Ten protons in the 0i13/2 shell with a 1/r repulsion: bounds on the ground state

Ten protons occupy one j = 13/2 orbit, a finite basis of 14 states. In MeV,
H = 2 n₀ + 1.76 n₂ + 1.59 n₄ + 1.49 n₆ + 1.43 n₈ + 1.41 n₁₀ + 1.47 n₁₂,
where n_J counts the pairs of angular momentum J = 0, 2, …, 12. The pair energies are the matrix elements of 1/r between oscillator orbitals, scaled and rounded. Bound E, the lowest of the 55 levels with any total spin I.

Bounds are rounded outwards (lower ones down, upper ones up). Gaps and percentages come from the printed numbers.

⟨H⟩ depends only on the mean n_J ≥ 0, so minimizing it under any conditions that every state obeys bounds E from below. There are 10·9/2 = 45 pairs, so E ≥ 45·1.41 = 63.45. That minimum has n₁₀ = 45.

The square of the rank-k multipole operator (k = 1, …, 13) can't be negative. Recoupled into pairs, it is G_k = 10 + 2 Σ R_k(J) n_J ≥ 0, with R_k(J) = −14{13/2 13/2 J; 13/2 13/2 k} (a 6j symbol). The four holes form pairs too. In a channel of w = 2J + 1 states, reordering the operators counts h_J = n_J + w(1 − 2·10/14) ≥ 0 of them, so n₀ ≥ 3/7, n₂ ≥ 15/7, n₄ ≥ 27/7, n₆ ≥ 39/7, n₈ ≥ 51/7, n₁₀ ≥ 9 and n₁₂ ≥ 75/7. With v particles unpaired (the seniority), the quasi-spin Casimir gives n₀ = (10 − v)(6 − v)/28. The levels divide into 1 with v = 0, 6 with v = 2 and 48 with v = 4, so n₀ ≤ 15/7.

Of these 21 inequalities the minimum violates eleven. Each step imposes the violated one that raises the bound most. Only the closest runners-up are named, and bounds come from the unrounded minima.
1. G₂ = 10 + (260 n₀ + 213 n₂ + 115 n₄ − 6 n₆ − 106 n₈ − 125 n₁₀ + 13 n₁₂)/130 is −33.3 there. Imposing G₂ ≥ 0 gives E ≥ 65.330, at n₁₀ ≈ 13.66 and n₁₂ ≈ 31.34. In its place, n₂ ≥ 15/7 would give 64.200, n₄ ≥ 27/7 would give 64.144 and n₁₂ ≥ 75/7 would give 64.092.
2. G₄ = 10 + (7956 n₀ + 3519 n₂ − 2263 n₄ − 3006 n₆ + 1494 n₈ + 2349 n₁₀ − 3861 n₁₂)/3978 is −12.4 there. Imposing G₄ ≥ 0 gives E ≥ 65.931, at n₄ = 135/17, n₁₀ ≈ 19.53 and n₁₂ ≈ 17.53. In its place, n₂ ≥ 15/7 would give 65.765, n₄ ≥ 27/7 would give 65.622 and G₃ (which was −18) would give 65.515.
3. Imposing n₆ ≥ 39/7 gives E ≥ 66.088, at n₄ = 135/17, n₆ = 39/7, n₁₀ = 394/21 and n₁₂ = 649/51. In its place, G₃ (which was −12) would give 66.050.
4. Imposing n₈ ≥ 51/7 gives E ≥ 66.174, at n₄ = 135/17, n₆ = 39/7, n₈ = 51/7, n₁₀ ≈ 12.48 and n₁₂ ≈ 11.72. In its place, G₇ (which was −7.3) would give 66.154.
5. Imposing n₀ ≥ 3/7 gives E ≥ 66.235, at n₀ = 3/7, n₄ = 108/17, n₆ = 39/7, n₈ = 51/7, n₁₀ = 833/69 and n₁₂ ≈ 13.29. In its place, n₂ ≥ 15/7 would give 66.180.
6. Imposing n₂ ≥ 15/7 gives E ≥ 66.241, at n₀ = 3/7, n₂ = 15/7, n₄ ≈ 0.681, n₆ = 39/7, n₈ = 51/7, n₁₀ = 758/69 and n₁₂ ≈ 17.91. In its place, G₉ (which was −1.3) would give 66.236.
7. Imposing n₄ ≥ 27/7 gives E ≥ 66.481, at n₀ = 3/7, n₂ = 15/7, n₄ = 27/7, n₆ = 39/7, n₈ = 51/7, n₁₀ = 40/3 and n₁₂ = 260/21. In its place, G₅ (which was −3.3) would give 66.330.
Now all 21 hold, and G₄ is no longer tight. The linear program's multipliers give a certificate, in which no term after the first is negative in this sector. Using Σ n_J = 45,
H = 46537/700 + (13/230) G₂ + (13/460) h₆ + (27/2300) h₈ + (243/575) h₀ + (467/2300) h₂ + (87/1150) h₄ ≥ 46537/700.
Leaving out one group at a time, the linear program falls to 66.149 without the hole pairs and to 66.384 without the even-rank G_k, and can spare seniority or the odd-rank G_k.

Trial states in this sector bound E from above. The one of seniority 0, with n_J ≈ 2.14, 2.38, 4.29, 6.19, 8.10, 10.00, 11.90, gives E ≤ 67.691. The best vector in 55 determinants (8 ms), with n_J ≈ 0.43, 2.14, 3.87, 6.06, 8.56, 11.36, 12.57, gives E ≤ 66.561. The best vector's excess of 0.080 MeV over 66.481 comes from the certificate's terms (multiplier times value in the unrounded state), led by (13/230)·0.871 for G₂ (62%), (27/2300)·1.27 for h₈ (19%) and (13/460)·0.492 for h₆ (17%).

For O of the form a†a†a† (T1) or a†a†a (T2), the three-body terms of O†O + OO† ≥ 0 cancel, which leaves 34 matrix conditions on the n_J, of size ≤ 7. Step 7 violates nine, above all T2 at rank 5/2. That one implies −20 n₀ + 6 n₂ + 136 n₄ − 15 n₆ + 75 n₈ − 79 n₁₀ − 7 n₁₂ ≥ 0, where step 7 has −148, and this cut alone gives 66.493. With all 34, a minimum (uncertified) has n_J ≈ 0.43, 2.14, 3.86, 5.63, 8.29, 12.01, 12.63.
conditions | E ≥ | gap | time
sum rules | 63.450 | 527% | <1 ms
linear program | 66.481 | 14% | 1 ms
+ T1 | 66.481 | 14% | 20 ms
+ T2 | 66.521 | 6.8% | 60 ms
Gaps to the upper bound are shares of the 0.59 MeV spread of the pair energies. So 66.521 ≤ E ≤ 66.561 MeV, with the lower bound from the T2 row, whose own certificate isn't printed.

Adding ⟨H⟩ ≤ 66.57 and extremizing each n_J encloses its mean in the true lowest state.
J | linear program | + T1, T2
0 | 0.42 to 0.64 | 0.42 to 0.53
2 | 2.14 to 2.58 | 2.14 to 2.37
4 | 3.85 to 4.91 | 3.85 to 4.37
6 | 5.57 to 7.93 | 5.57 to 6.83
8 | 7.28 to 12.61 | 7.77 to 9.92
10 | 9.00 to 14.11 | 10.19 to 12.52
12 | 10.71 to 13.86 | 11.42 to 13.68